Testing a bound from the variance for a quadratic-plus-sextic potential on the line

(a) A particle on the line has H = −d²/dx² + V with V = 4x⁶ − x²/2 (ħ²/2m = 1). E₀ is its lowest energy. The ground state has no node, so work among even states. By symmetry all formulas are written for x > 0. The state ψ = (1 − 4x²)φ with φ = e^(−3x²/2) has mean energy η and variance σ². Let C = η − σ²/12, which is Temple's formula with the gap above φ in the harmonic problem whose lowest state is φ. Prove or refute the claim E₀ ≥ C.
(b) As in (a), with V = 4x⁶ − 9x².

Bounds are rounded outwards (lower ones down, upper ones up), energy variances are rounded up, and in the proof C is rounded towards E₀. Percentages come from the rounded numbers as printed.

(a) For ψ = (1 − 4x²)φ with φ = e^(−3x²/2), (H − 13)ψ = (−16x⁸ + 4x⁶ + 38x⁴ − 35x²/2 − 2)φ. Averaging over the normalized φ², ⟨xⁿ⁺²⟩/⟨xⁿ⟩ = (n + 1)/6, so ⟨x²⟩ = 1/6, ⟨x⁴⟩ = 1/12, ⟨x⁶⟩ = 5/72, ⟨x⁸⟩ = 35/432, ⟨x¹⁰⟩ = 35/288, ⟨x¹²⟩ = 385/1728, ⟨x¹⁴⟩ = 5005/10368 and ⟨x¹⁶⟩ = 25025/20736. Then
  ‖ψ‖² = ⟨16x⁴ − 8x² + 1⟩ = 4/3 − 4/3 + 1 = 1
  (ψ, (H − 13)ψ) = ⟨64x¹⁰ − 32x⁸ − 148x⁶ + 108x⁴ − 19x²/2 − 2⟩ = 70/9 − 70/27 − 185/18 + 9 − 19/12 − 2 = 35/108
  ‖(H − 13)ψ‖² = ⟨256x¹⁶ − 128x¹⁴ − 1200x¹² + 864x¹⁰ + 1368x⁸ − 1346x⁶ + 617x⁴/4 + 70x² + 4⟩ = 25025/81 − 5005/81 − 9625/36 + 105 + 665/6 − 3365/36 + 617/48 + 35/3 + 4 = 169363/1296
so η = 13 + 35/108 = 1439/108 and σ² = 169363/1296 − (35/108)² < 131. Exactly, σ² = 761521/5832, so C = 1439/108 − (761521/5832)/12 > 2.442. Temple's inequality would need a proof that the rest of the spectrum in this sector lies above 1439/108 + 12 = 2735/108.

The state ψ = e^(−ax²/2) has ⟨xⁿ⁺²⟩/⟨xⁿ⟩ = (n + 1)/(2a), and kinetic energy a/2. So ⟨H⟩ = a/2 + 15/(2a³) − 1/(4a), which has a minimum near a = 2.54, and a = 3 gives E₀ ≤ 3/2 + 5/18 − 1/12 = 61/36 < 1.695. That is less than C, so the claim is false.

A valid lower bound. For real W(x), integrating ‖ψ′ + Wψ‖² by parts gives H = A†A + U, with A = d/dx + W and U = V + W′ − W² (W(0) = 0 leaves no boundary term). As A†A ≥ 0, E₀ ≥ inf U, and a number lies under U if the difference can be written with no negative term. With W = kx³ + bx² + ax, U = (4 − k²)x⁶ − 2bkx⁵ − (2ak + b²)x⁴ − 2abx³ + (−a² + 3k − 1/2)x² + 2bx + a, and inf U is largest near a = 1.58, b = −0.501 and k = 1.67. For W = 5x³/3 − x²/2 + 19x/12,
  W′ = 5x² − x + 19/12 and W² = 25x⁶/9 − 5x⁵/3 + 199x⁴/36 − 19x³/12 + 361x²/144
  U = 11x⁶/9 + 5x⁵/3 − 199x⁴/36 + 19x³/12 + 287x²/144 − x + 19/12
  U − 29/20 = (x − 1/4)²[(x − 7/8)²(11x²/9 + 53x/12 + 85/64) + (x − 355/384)² + 131/147456] + (1/256)(x − 11/6)² + 293/92160 ≥ 0
so E₀ ≥ 29/20 = 1.45.

So 1.450 ≤ E₀ ≤ 1.695, a gap of 16% of the zero-point energy (1.58). Numerically (uncertified) E₀ ≈ 1.5085. On the same scale the lower bound misses it by 3.7%, and the upper by 12%. C ≈ 2.4427 lies above the numerical E₀ by 59% of that scale. The next level in this sector is near 12.5, against η ≈ 13.3.

(b) For ψ = (1 − 4x²)φ with φ = e^(−3x²/2), (H − 8)ψ = (−16x⁸ + 4x⁶ + 72x⁴ − 46x² + 3)φ. Averaging over the normalized φ², ⟨xⁿ⁺²⟩/⟨xⁿ⟩ = (n + 1)/6, so ⟨x²⟩ = 1/6, ⟨x⁴⟩ = 1/12, ⟨x⁶⟩ = 5/72, ⟨x⁸⟩ = 35/432, ⟨x¹⁰⟩ = 35/288, ⟨x¹²⟩ = 385/1728, ⟨x¹⁴⟩ = 5005/10368 and ⟨x¹⁶⟩ = 25025/20736. Then
  ‖ψ‖² = ⟨16x⁴ − 8x² + 1⟩ = 4/3 − 4/3 + 1 = 1
  (ψ, (H − 8)ψ) = ⟨64x¹⁰ − 32x⁸ − 284x⁶ + 256x⁴ − 58x² + 3⟩ = 70/9 − 70/27 − 355/18 + 64/3 − 29/3 + 3 = 7/54
  ‖(H − 8)ψ‖² = ⟨256x¹⁶ − 128x¹⁴ − 2288x¹² + 2048x¹⁰ + 4720x⁸ − 6600x⁶ + 2548x⁴ − 276x² + 9⟩ = 25025/81 − 5005/81 − 55055/108 + 2240/9 + 10325/27 − 1375/3 + 637/3 − 46 + 9 = 27763/324
so η = 8 + 7/54 = 439/54 and σ² = 27763/324 − (7/54)² < 85.7. Exactly, σ² = 124909/1458, so C = 439/54 − (124909/1458)/12 = 17327/17496 > 0.99. Temple's inequality would need a proof that the rest of the spectrum in this sector lies above 439/54 + 12 = 1087/54.

The state ψ = e^(−ax²/2) has ⟨xⁿ⁺²⟩/⟨xⁿ⟩ = (n + 1)/(2a), and kinetic energy a/2. So ⟨H⟩ = a/2 + 15/(2a³) − 9/(2a), which has a minimum near a = 1.89, and a = 2 gives E₀ ≤ 1 + 15/16 − 9/4 = −5/16 < −0.31. That is less than C, so the claim is false.

A valid lower bound. With W = kx³ + bx² + ax, U = (4 − k²)x⁶ − 2bkx⁵ − (2ak + b²)x⁴ − 2abx³ + (−a² + 3k − 9)x² + 2bx + a, and inf U is largest near a = −1.26, b = 1.00 and k = 1.77. For W = 43x³/25 + 27x²/25 − 32x/25,
  W′ = 129x²/25 + 54x/25 − 32/25 and W² = 1849x⁶/625 + 2322x⁵/625 − 2023x⁴/625 − 1728x³/625 + 1024x²/625
  U = 651x⁶/625 − 2322x⁵/625 + 2023x⁴/625 + 1728x³/625 − 3424x²/625 + 54x/25 − 32/25
  U + 32/25 = x(x − 1)²[(x − 4/3)²(651x/625 + 5487/5000) + 241x²/5000 + 11x/1875] + (578/1875)x(x − 14/17)² ≥ 0
so E₀ ≥ −32/25 = −1.28.

So −1.28 ≤ E₀ ≤ −0.31, a gap of 24% of the zero-point energy (4.03). Numerically (uncertified) E₀ ≈ −1.165. On the same scale the lower bound misses it by 2.9%, and the upper by 21%. C ≈ 0.990 lies above the numerical E₀ by 53% of that scale. The next level in this sector is near 6.96, against η ≈ 8.13.